Heat-bath dynamics of the paths of a 4-state Markov chain

A doubly infinite sequence of the letters a, b, c, d is a stationary Markov chain, whose transition matrix is [[2,2,0,0], [2,0,2,0], [1,1,1,1], [1,1,1,1]]/4. At rate 1 each site is redrawn given all the others. Bound the generator's gap Δ in equilibrium.

All bounds are rounded outwards (lower ones down, upper ones up). The percentage width comes from the printed bounds, as does the percentage after “at least”, which is rounded down.

Minus the generator is H = Σhᵢ, with projectors hᵢ = 1 − (conditional average over site i). In each context, with a dot for that site, the odds of a:b:c:d are
1:1:0:0 in a·a
2:0:1:0 in b·a b·b
2:2:1:1 in c·a d·a
2:0:1:1 in c·b d·b
0:2:1:1 in c·c d·c
0:0:1:1 in c·d d·d
Elsewhere its value is forced.
The moves connect all fillings of 5 or more sites, so only constants are invariant.

H² is H plus anticommutators, and only nearby ones can be negative. They obey {hᵢ,hⱼ} ≥ −c(hᵢ + hⱼ), with c the largest canonical correlation below 1 between the two sites, given the rest. The leading cases, one for each nonzero value:
context | joint weights | c²
a··a | [[2,2,0,0], [2,0,1,0], [0,0,0,0], [0,0,0,0]] | 5/12
a··b | [[2,0,0,0], [2,0,1,0], [0,0,0,0], [0,0,0,0]] | 2²/(2·3·4·1) = 1/6
b··a | [[4,4,0,0], [0,0,0,0], [2,2,1,1], [0,0,0,0]] | 2/9
b··b | [[4,0,0,0], [0,0,0,0], [2,0,1,1], [0,0,0,0]] | 1/3
c··a | [[4,4,0,0], [4,0,2,0], [2,2,1,1], [2,2,1,1]] | 432x² − 144x + 11 = 0, x = (6 + √3)/36
c··b | [[4,0,0,0], [4,0,2,0], [2,0,1,1], [2,0,1,1]] | 72x² − 19x + 1 = 0, x = (19 + √73)/144
c··c | [[0,4,0,0], [0,0,2,0], [0,2,1,1], [0,2,1,1]] | (8x − 1)(2x − 1) = 0, x = 1/2
c··d | [[0,0,0,0], [0,0,2,0], [0,0,1,1], [0,0,1,1]] | 1/4
So c ≤ 0.708: H² ≥ (1 − 2c)H has coefficient −0.416 and fails.

The transfer matrix on a, b, c, d is [[2,2,0,0], [2,0,2,0], [1,1,1,1], [1,1,1,1]]/4. From x(x − 1)(8x² − 1) = 0 its top eigenvalue is 1, with left vector (6, 4, 3, 1) and right (1, 1, 1, 1). So P(aa) = 3/14, P(ab) = 3/14, P(ba) = 1/7, P(bc) = 1/7, P(ca) = 3/56, P(cb) = 3/56, P(cc) = 3/56, P(cd) = 3/56, P(da) = 1/56, P(db) = 1/56, P(dc) = 1/56, P(dd) = 1/56.

Upper bounds. A test function Σₓe^(ikx)uₓ gives Δ ≤ f/S, its Dirichlet form over its variance, per site. Below, [w] is 1 where the string w occurs and 0 elsewhere. For u = [b] at k = π, f sums probability × rate × |change|² over one direction of each move that contributes: (d→b)a 1/56 × 1/3 × 1; (d→b)c 1/56 × 1/2 × 1; a(b→a)a 3/28 × 1/2 × 1; c(b→a)a 3/112 × 1/3 × 1; c(c→b)a 3/224 × 1/3 × 1; c(c→b)c 3/224 × 1/2 × 1; d(b→a)a 1/112 × 1/3 × 1; d(c→b)a 1/224 × 1/3 × 1; d(c→b)c 1/224 × 1/2 × 1. S is the Fourier sum of the covariances at all distances. The best few distinct bounds from each length of string, with k the best multiple of π/2 or π/3 for each u:
u | mean | covariance at distance 0, 1, … | k | S | f | Δ ≤
[b] | 2/7 | 10/49, −4/49, 5/196 | π | 22/49 | 2/21 | 7/33
[a] − [b] | 1/7 | 34/49, −8/49, 17/196 | π | 62/49 | 31/84 | 7/24
[a] − [d] | 5/14 | 73/196, 17/196, 27/392 | 0 | 999/1372 | 25/112 | 0.307
[b] − [c] | 1/14 | 97/196, −29/196, 13/196 | π | 193/196 | 25/112 | 175/772
[ab] | 3/14 | 33/196, −9/196, 3/392 | π | 57/196 | 2/21 | 56/171
[bc] | 1/7 | 6/49, −1/49, −1/392 | π | 8/49 | 11/168 | 77/192
Optimizing u on 2, 3, 4, 5 sites (8, 22, 60, 164 parameters, 0.1 s) gives Δ ≤ 0.142, 0.114, 0.110, 0.109 at k = π.

Lower bounds. Let εₘ be the least nonzero level of m consecutive terms with the worst fixed boundary. Terms more than 1 apart commute, so their products are ≥ 0, and ‖h‖ ≤ 1. Squaring the block and adding its translates, as Knabe did, then gives Δ ≥ (mεₘ − 1)/(m − 1), which no length below makes positive. A semidefinite program also finds a γ for which H² − γH splits into positive m-term pieces and positive distant products, so Δ ≥ γ.
m | largest matrix | εₘ ≥ | that boundary | unknowns in the program | γ | seconds
2 | 12 | 0.2928 | c…c | 29 | fails (≈ −0.22) | 0.06
3 | 34 | 0.0871 | b…c | 317 | fails (≈ −0.010) | 0.2
4 | 94 | 0.0362 | a…c | 2663 | 0.0563 | 8
5 | 258 | 0.0264 | a…d | – | not run | 0.3

So 0.0563 ≤ Δ ≤ 0.109, a width of 48% of the upper bound. The level ε₅ ≤ 0.0265, with 8, 26, 37, 25, 4% of its energy on successive terms, lies at least 52% below Δ: the ends put it inside the bulk gap.